Sum-rule bounds on the frontier π polarizability of tropolone

Tropolone, C₇H₆O₂, has the SMILES O=c1cccccc1O, whose order numbers its heavy atoms. It is held planar, with these (y, z) in Å: O1 (−1.55, 2.24), C2 (−0.94, 1.15), C3 (−1.62, −0.12), C4 (−1.12, −1.40), C5 (0.22, −1.86), C6 (1.37, −1.10), C7 (1.52, 0.30), C8 (0.55, 1.28), O9 (0.91, 2.56), H on O9 (0.03, 3.04). The other hydrogens lie on the outer bisectors, with C–H = 1.09 Å. Ĥ is the Coulomb Hamiltonian of 8 of its 10 valence π electrons (56 electrons in all are frozen) in 8 orbitals: π₂² π₃² π₄² π₅² of Hartree–Fock (RHF) in 6-31G, and the 4 virtual π combinations closest to the STO-3G space. Its rounded integrals define a finite-basis problem, not the continuum one. Energies are in Eh, with totals counted from E(RHF) = −418.079 Eh. The Fock levels are π₂ −0.534 (31% each on O1 and O9), π₃ −0.486 (27% on C5), π₄ −0.391 (26% on C7), π₅ −0.308 (22% on C5), π₆ 0.115 (26% on C6), π₇ 0.130 (28% on C2), π₈ 0.384 (26% on C8) and π₉ 0.386 (27% on C4). Percentages are uncertified weights of orbitals on atoms and, below, of vectors in excitations i → a of the RHF determinant (only the largest are listed).

ψ is the lowest of 1764 ¹A′ states (in Cs). An excited state n, at ω above it, has strength s = |⟨n|Z|ψ⟩|², where Z sums the electrons' coordinates. Bound α_zz = 2Σs/ω, and likewise α_yy, in atomic units, from the sums m_k = Σsωᵏ, which are expectation values in ψ, and a sharp floor under ω. Bounds are rounded outwards. Widths are taken from the printed bounds; other table entries, intermediate steps and diagnostics use unrounded values.

Z takes ψ into 1763 excited ¹A′ states, as 41% π₅ → π₇, 28% π₄ → π₆ and 4.7% π₅ → π₆. The lowest (37% π₅ → π₆) has ω ≥ Δ = 0.206. Both ψ and Δ come from an untimed diagonalization, and are then verified. The sums are m₀ = 8.52309, m₁ = 3.09009, m₂ = 1.20249 and m₃ = 0.528617. Putting every ω at Δ gives Unsöld's α_zz ≤ 2m₀/Δ = 17.046/0.206 ≈ 82.8. The mean is a₁ = m₁/m₀ = 0.36256, so by convexity α_zz ≥ 17.046/0.36256 ≈ 47.0. With the variance b₁² = m₂/m₀ − a₁² ≈ 0.00964, the worst case is a 2×2 matrix with elements a₁, b₁ and a* that has one level at Δ. That needs a* = 0.206 + 0.00964/(0.36256 − 0.206) ≈ 0.2676, so α_zz ≤ 17.046/(0.36256 − 0.00964/0.2676) ≈ 52.3. From m₃ the true element is a₂ ≈ 0.7651, and 17.046/(0.36256 − 0.00964/0.7651) ≈ 48.70 is a lower bound again. In general the sums through m_2k fix k Lanczos steps, and α_zz = 2m₀/(a₁ − b₁²/(a₂ − b₂²/…)). As the derivatives of 1/ω alternate in sign, this is too low when cut off after a_k (Gauss), and too high when closed by the a* that puts a pole at Δ (Radau):
k | a_k | b_k | a* | α_zz ≥ | ≤ | width/middle
1 | 0.3626 | 0.09818 | 0.2676 | 47.0 | 52.3 | 11%
2 | 0.7651 | 0.3265 | 0.4203 | 48.70 | 49.60 | 1.8%
3 | 1.024 | 0.4514 | 0.5435 | 48.98 | 49.20 | 0.45%
4 | 1.282 | 0.6744 | 0.8219 | 49.048 | 49.117 | 0.14%
5 | 1.482 | 0.7334 | 1.021 | 49.073 | 49.100 | 0.055%
6 | 1.856 | 0.8622 | 1.097 | 49.0835 | 49.0935 | 0.020%

The 6 steps take 22 ms. At k = 2, Gauss puts the rounded strengths 8.092 at 0.340 and 0.431 at 0.788, and Radau 0.902 at 0.206, 7.461 at 0.368 and 0.160 at 0.974. The uncertified spectrum's main lines are 3.09 at 0.325 (21% π₄ → π₆), 0.655 at 0.343 (25% π₃ → π₇) and 2.63 at 0.361 (27% π₂ → π₆). Radau's pole at Δ gives 18% of its bound, but the real level only 1.2% of α_zz. The upper side has 57% of the unrounded slack. The oscillator strengths sum to 2m₁ = 6.18, against 8 active electrons.

Y takes ψ into 1763 excited ¹A′ states, as 33% π₅ → π₆, 17% π₅ → π₇ and 12% π₄ → π₇. The lowest (37% π₅ → π₆) has ω ≥ Δ = 0.206. Here m₀ = 5.734, so α_yy ≤ 11.47/0.206 ≈ 55.7, and then:
k | a_k | b_k | a* | α_yy ≥ | ≤ | width/middle
1 | 0.3704 | 0.1391 | 0.3237 | 30.9 | 37.0 | 18%
2 | 0.6848 | 0.3592 | 0.5634 | 33.5 | 35.0 | 4.4%
3 | 0.8419 | 0.3969 | 0.7716 | 34.33 | 34.72 | 1.1%
4 | 1.201 | 0.5322 | 0.8653 | 34.54 | 34.66 | 0.35%
5 | 1.489 | 0.6756 | 0.9375 | 34.598 | 34.636 | 0.11%

By each table's last row, the difference α_zz − α_yy lies in [14.4475, 14.4955], and its sign is settled at k = 1. At a frequency ν < 0.206, 2/ω becomes 1/(ω − ν) + 1/(ω + ν). At k = 6, the ν² coefficient of α_zz lies in [441.2, 444.0], and α_zz(ν) in:
ν | k = 1 | k = 2 | k = 6
0.062 | [48.4, 55.2] | [50.3, 51.7] | [50.845, 50.870]
0.12 | [52.8, 66.8] | [55.5, 59.0] | [56.48, 56.63]
0.19 | [64.8, 192.6] | [70.4, 114.3] | [74.0, 79.8]